A particle in a floor plan of 15 rectangles

· · · A · ·
B C · D · ·
E F G H I ·
J K L M N O

The columns are 3, 4, 3, 2, 1 and 3 wide, and the rows, from the top, 3, 3, 3 and 2 high. Bound the lowest eigenvalue λ of the continuum −∇² in the lettered region, with ψ = 0 on its walls. Which shared edges matter most to the lower bound?

Bounds are rounded outwards (lower ones down, upper ones up). Gaps and losses come from the printed bounds.

Enlarging the region lowers λ, so the enclosing 16×11 box gives λ ≥ π²(1/256 + 1/121) ≥ 0.1201. Rounding it into a disc of the same area 104 also lowers it (Faber–Krahn), so λ ≥ 2.4048²π/104 ≥ 0.1746. Along a wall-to-wall chord of length ℓ, the kinetic energy is at least π²/ℓ² per unit probability. Summed over the axis-parallel chords through a point, 1/ℓ² is 1/256 + 1/121 = 377/30976 in M; 1/169 + 1/121 = 290/20449 in H; 1/256 + 1/64 = 5/256 in J and K; 1/169 + 1/64 = 233/10816 in E and F; 1/64 + 1/49 = 113/3136 in B and C; 1/256 + 1/25 = 281/6400 in L and N; and no less in A, D, G, I and O. So λ ≥ 377π²/30976 ≥ 0.1201.

The inscribed 7×8 rectangle BCEFJK gives λ ≤ 113π²/3136 ≤ 0.3557. A better trial state mixes the normalized ground states of two rectangles, each extended by zero: u₁ on BCEFJK (7×8, level 0.3557) and u₂ on EFGHIJKLMN (13×5, level 0.4532). Where they overlap, (∫uᵢuⱼ, ∫∇uᵢ·∇uⱼ) is (0.498, 0.106) for u₁u₂. These are rounded to the safe side, and ψ = 2u₁ + u₂ has ∫ψ² ≥ 6.992 and ∫|∇ψ|² ≤ 2.3, so λ ≤ 0.3290.

Hersch's method gives each shared edge its own number p, and adds p∫ψ² over that edge to the energy on one side and −p∫ψ² on the other, which changes nothing in total. Each rectangle then separates into intervals with these Robin coefficients at their ends (∞ at walls), and λ is at least the lowest rectangle's level. The table gives each interval's two coefficients and its ground state, with rounded constants and coordinates measured within the rectangle, and adds up the exact levels, each rounded down.

rectangle | x ends: ground state | y ends: ground state | level ≥
A | (∞, ∞): sin(πx/2) | (−1.47, ∞): sinh(1.47(3−y)) | 2.467 − 2.160 = 0.307
B | (∞, −0.2): sin(0.351x) | (−0.14, ∞): sin(0.415(3−y)) | 0.123 + 0.172 = 0.295
C | (0.2, ∞): sin(0.490(4−x)) | (−0.28, ∞): sin(0.227(3−y)) | 0.239 + 0.051 = 0.290
D | (∞, ∞): sin(πx/2) | (−1.47, 1.47): exp(−1.47y) | 2.467 − 2.161 = 0.306
E | (∞, −0.17): sin(0.385x) | (0.39, 0.14): cos(0.382y − 0.80) | 0.148 + 0.146 = 0.294
F | (0.17, 0.38): cos(0.332x − 0.47) | (0.35, 0.28): cos(0.424y − 0.69) | 0.110 + 0.180 = 0.290
G | (−0.38, 0.3): cosh(0.390(3−x) + 1.0) | (0.3, ∞): sin(0.665(3−y)) | −0.152 + 0.442 = 0.290
H | (−0.3, 1): sin(0.184(2−x) + 0.18) | (0.15, 1.47): sin(0.508(3−y) + 0.33) | 0.033 + 0.258 = 0.291
I | (−1, ∞): (1−x) | (0.04, ∞): sin(0.548(3−y)) | 0.300
J | (∞, −0.18): sin(0.374x) | (∞, −0.39): sin(0.397y) | 0.139 + 0.157 = 0.296
K | (0.18, 0.17): cos(0.280x − 0.57) | (∞, −0.35): sin(0.460y) | 0.078 + 0.211 = 0.289
L | (−0.17, 0.45): sin(0.115(3−x) + 0.25) | (∞, −0.3): sin(0.526y) | 0.013 + 0.277 = 0.290
M | (−0.45, 0.73): sinh(0.400(2−x) + 0.62) | (∞, −0.15): sin(0.676y) | −0.160 + 0.457 = 0.297
N | (−0.73, 1.47): sinh(0.518(1−x) + 0.37) | (∞, −0.04): sin(0.759y) | −0.269 + 0.576 = 0.307
O | (−1.47, ∞): sinh(1.47(3−x)) | (∞, ∞): sin(πy/2) | −2.160 + 2.467 = 0.307

Hence λ ≥ 0.289, set by K. Subdividing tightens this. Each row below uses the optimal p on its grid for the lower bound, and Rayleigh–Ritz with piecewise biquadratic functions for the upper one. Graded parts grow as 1:3:5:… from both ends.

parts per side | numbers p | functions | lower | upper | gap/upper | time
1 | 19 | 39 | 0.291 | 0.309 | 5.8% | 9 ms
2 equal | 98 | 197 | 0.2975 | 0.3061 | 2.8% | 20 ms
4 equal | 436 | 873 | 0.3013 | 0.3054 | 1.3% | 50 ms
8 equal | 1832 | 3665 | 0.3033 | 0.3051 | 0.59% | 0.2 s
8 graded | 1832 | 3665 | 0.30404 | 0.30496 | 0.30% | 0.2 s
16 graded | 7504 | 15009 | 0.30466 | 0.30493 | 0.089% | 1.0 s

The certificate's 0.289 closes 88% of the gap between Faber–Krahn's 0.1746 and the upper bound 0.30493.

The undivided rectangles give 0.2913 with optimal p. Here one edge at a time is held at p = 0, a plain Neumann cut, and the others are re-optimized.

edge | size of its best p | λ ≥ | loss
F–K | 0.35 | 0.2401 | 0.0512
C–F | 0.28 | 0.2450 | 0.0463
F–G | 0.38 | 0.2549 | 0.0364
E–F | 0.18 | 0.2750 | 0.0163
E–J | 0.39 | 0.2784 | 0.0129
G–L | 0.30 | 0.2788 | 0.0125
B–C | 0.20 | 0.2842 | 0.0071
B–E | 0.14 | 0.2878 | 0.0035
H–I | 1.00 | 0.2883 | 0.0030
G–H | 0.31 | 0.2886 | 0.0027
D–H | 1.48 | 0.2888 | 0.0025
L–M | 0.45 | 0.2896 | 0.0017
J–K | 0.19 | 0.2897 | 0.0016
K–L | 0.17 | 0.2899 | 0.0014

No other edge costs more than the last row. The largest p, 1.48 at A–D (tied with two others), isn't the most needed: its two rectangles hold <0.1% of the best trial state, and those of F–K hold 55%.